Entropy of the five-colouring problem on a two-dimensional net with coordination 4 and 7

The infinite net has sites A, B and C in each cell (x,y). The bonds are A–A(0,1), A–B, A–B(1,0), A–B(1,−1), A–C, A–C(0,−1), B–B(0,1), B–C, B–C(0,−1) and their translates, where a bare letter means cell 0. Each site has one of the colours a, b, c, d, e, and δᵢⱼ is 1 for equal colours and 0 otherwise. The Boltzmann weight has a factor (1 − δᵢⱼ) for each bond. Z sums these weights on a box of N sites with free boundaries. Bound p = lim (ln Z)/N, the entropy per site.

Bounds are rounded outwards (lower ones down, upper ones up). Gaps and percentages come from the printed numbers.

Label sublattices by y mod 3, and give the states a, b, c, d, e independent probabilities (0, 0, 1, 0, 0) on A₀ and B₁; (0, 1, 0, 0, 0) on A₁ and B₂; (0, 0, 0, 1, 0) on A₂ and B₀; (1/2, 0, 0, 0, 1/2) on C, which breaks no exclusion. No state has an entropy above p, so p ≥ 0.2310.

Order the sites by y, then x, then letter, and write the weight as a product of one factor W per site, which depends on that site and on a few earlier ones, its shield. Summing over the last site turns its W into a number R(shield), and so on backwards, so each site multiplies Z by between min R and max R. Moving a positive factor from some sites in one W to their translates in another leaves p unchanged, and can make R more even. Each site is numbered 0, and its shield 1, 2, … is the first k of its list, but always includes those before the semicolon, with which it interacts.
A: B(1,−1), C(0,−1), A(0,−1); A(−1,0), C(1,−1), B(0,−1), C(−1,0), B(2,−1), A(1,−1)
B: A, A(−1,0), C(0,−1), B(0,−1); C(−1,0), B(−1,0), C(1,−1), B(1,−1), C(−2,0)
C: B, A; C(−1,0), C(1,−1), A(−1,0), B(1,−1), B(2,−1), B(−1,0), A(1,−1)
Shield states are listed up to permuting the colours. States that break an exclusion within the shield cannot occur, and are left out.

With nothing moved, only the sites that interact with site 0 matter.
A: With the exclusion already obeyed on 1–3 and 2–3, W = (1 − δ₀₁)(1 − δ₀₂)(1 − δ₀₃), so R(aab) = 3, R(abc) = 2.
B: With the exclusion already obeyed on 1–3, 2–4 and 3–4, W = (1 − δ₀₁)(1 − δ₀₂)(1 − δ₀₃)(1 − δ₀₄), so R(aabc) = R(abbc) = R(abca) = 2, R(abba) = 3, R(abcd) = 1.
C: With the exclusion already obeyed on 1–2, W = (1 − δ₀₁)(1 − δ₀₂), and R = 3 always.
Hence 2 × 1 × 3 ≤ e^(3p) ≤ 3 × 3 × 3, and 0.597 ≤ p ≤ 1.099.

At k = 5, move factors from 1,2 of A to 0,5 of B; 2,5 of A to 3,0 of C; 3,5 of A to 5,0 of C and 2,3 of B to 0,5 of A.
A: With the exclusion already obeyed on 1–3, 2–3 and 1–5, W = (1 − δ₀₁)(1 − δ₀₂)(1 − δ₀₃) · (2/3)^(−δ₀₅ + δ₁₂) · (6/5)^(δ₂₅ + δ₃₅), so R(aabac) = R(aabbc) = R(aabcc) = R(aabcd) = 1 + 2×2/3 = 7/3, R(abcad) = R(abcbd) = R(abccd) = R(abcdd) = R(abcde) = 3/2 + 1 = 5/2, and otherwise R = 12/5.
B: With the exclusion already obeyed on 1–3, 2–4, 3–4 and 2–5, W = (1 − δ₀₁)(1 − δ₀₂)(1 − δ₀₃)(1 − δ₀₄) · (3/2)^(δ₀₅ − δ₂₃), so R(aabcd) = R(abcad) = 3/2 + 1 = 5/2, R(abbac) = 7/3, R(abbca) = R(abbcc) = 4/3, R(abbcd) = 5/3, R(abcda) = R(abcdc) = R(abcdd) = 1, R(abcde) = 3/2, and otherwise R = 2.
C: With the exclusion already obeyed on 1–2, 1–5 and 3–5, W = (1 − δ₀₁)(1 − δ₀₂) · (5/6)^(δ₀₃ + δ₀₅), so R(abaab) = R(ababb) = R(abacb) = 3, R(abcad) = R(abcbd) = R(abccd) = R(abcdd) = R(abcde) = 2×5/6 + 1 = 8/3, and otherwise R = 17/6.
Hence 7/3 × 1 × 8/3 ≤ e^(3p) ≤ 5/2 × 5/2 × 3, and 0.609 ≤ p ≤ 0.978.

Next, arbitrary moved factors are optimized for each side separately, the lower one by a local search. The upper bound is then the Markov entropy decomposition, which replaces the entropy per site by that of a site given its shield. Gaps are relative to Δ ≈ 0.810, the midpoint of the best bounds.
k | shield states | p ≥ | p ≤ | gap/Δ | time
2 | 8 | 0.597 | 1.099 | 62% | 0.06 s
3 | 10 | 0.597 | 1.099 | 62% | 0.06 s
4 | 22 | 0.597 | 1.099 | 62% | 0.07 s
5 | 55 | 0.648 | 0.933 | 35% | 0.1 s
6 | 123 | 0.676 | 0.894 | 27% | 0.1 s
7 | 546 | 0.711 | 0.887 | 22% | 0.2 s
8 | 1,856 | 0.730 | 0.871 | 17% | 0.9 s
9 | 5,712 | 0.768 | 0.852 | 10% | 3 s

Adding C(1,−1) for A, C(−1,0) for B and A(−1,0) for C at k = 5 divides the gap by 1.8, while adding C(−1,0) for C at k = 3 doesn't change it to the digits shown. The Bethe approximation, 0.9400, lies 11% of Δ above the best upper bound. At k = 7, the upper bound is 1.099 with nothing moved, no better with one-site factors, 0.896 with pairs, 0.894 with triples and 0.887 with four-site factors, as with all factors.